A hexagon in the magnetic field B = 0.8

The vertices are (0, 0), (4, 0), (5, 2), (4, 5), (1, 5) and (0, 3). Bound the lowest eigenvalue λ₁ of the continuum (−i∇ − A)², with curl A = B and hard walls.

Bounds, including that on |A|, are rounded outwards (lower ones down, upper ones up). Percentages come from the printed bounds.

The flux is 0.8×21.5/2π = 2.74 quanta. Take A = B(−0.4y + 0.8, 0.6x − 1.4).

corner | A/B | squared
(0, 0) | (0.8, −1.4) | 2.6
(4, 0) | (0.8, 1) | 1.64
(5, 2) | (0, 1.6) | 2.56
(4, 5) | (−1.2, 1) | 2.44
(1, 5) | (−1.2, −0.8) | 2.08
(0, 3) | (−0.4, −1.4) | 2.12

So |A| ≤ 1.62B, and by the triangle inequality no √λₙ moves faster than 1.62 per unit of B. If the bound so carried for level n exceeds Ritz value n − 1, Lehmann–Goerisch restores tight lower bounds below n. Each step thus spends at least one level. At B = 0, where Lehmann–Goerisch starts the chain from Liu's bound on a higher level, 0.88380 ≤ λ₁ ≤ 0.88382. Each row carries one bound to the next field, checks it against the Ritz value below it, and encloses λ₁ there.

at the old B | new B | carried bound | Ritz | λ₁
λ₁₅ ≥ 11.29 | 0.06 | (√11.29 − 0.0972)² ≥ 10.64 | λ₁₄ ≤ 10.53 | 0.8850 to 0.8851
λ₁₄ ≥ 10.46 | 0.095 | (√10.46 − 0.0567)² ≥ 10.09 | λ₁₃ ≤ 10.05 | 0.8870 to 0.8871
λ₁₃ ≥ 9.951 | 0.18 | (√9.951 − 0.1377)² ≥ 9.101 | λ₁₂ ≤ 9.028 | 0.8953 to 0.8954
λ₁₂ ≥ 8.971 | 0.28 | (√8.971 − 0.162)² ≥ 8.026 | λ₁₁ ≤ 7.946 | 0.9116 to 0.9117
λ₁₁ ≥ 7.908 | 0.305 | (√7.908 − 0.0405)² ≥ 7.681 | λ₁₀ ≤ 7.616 | 0.9167 to 0.9168
λ₁₀ ≥ 7.574 | 0.335 | (√7.574 − 0.0486)² ≥ 7.308 | λ₉ ≤ 7.262 | 0.9235 to 0.9236
λ₉ ≥ 7.235 | 0.405 | (√7.235 − 0.1134)² ≥ 6.637 | λ₈ ≤ 6.582 | 0.9416 to 0.9418
λ₈ ≥ 6.558 | 0.555 | (√6.558 − 0.243)² ≥ 5.372 | λ₇ ≤ 5.349 | 0.9915 to 0.9917
λ₇ ≥ 5.316 | 0.61 | (√5.316 − 0.0891)² ≥ 4.913 | λ₆ ≤ 4.882 | 1.013 to 1.014
λ₆ ≥ 4.862 | 0.685 | (√4.862 − 0.1215)² ≥ 4.340 | λ₅ ≤ 4.316 | 1.046 to 1.047
λ₅ ≥ 4.291 | 0.8 | (√4.291 − 0.1863)² ≥ 3.553 | λ₄ ≤ 3.385 | 1.10336 to 1.10339

After 11 steps with 516 quintic functions (2.1 s), 1.10336 ≤ λ₁ ≤ 1.10339, a width of 0.014% of the magnetic shift, which is about 1.10339 − 0.88380 = 0.21959. Also 1.774 ≤ λ₂ ≤ 1.775 and 2.784 ≤ λ₃ ≤ 2.786. The Landau bound λ₁ ≥ B reaches 73% of λ₁, and the diamagnetic bound, which is the field-free 0.88380, reaches 80%. Uncertified, the field-free state has the position covariance C ≈ [0.682, 0.022; 0.022, 0.768], so its shift B² det C/tr C ≈ 0.231 in the best linear gauge is 1.05 times the true one.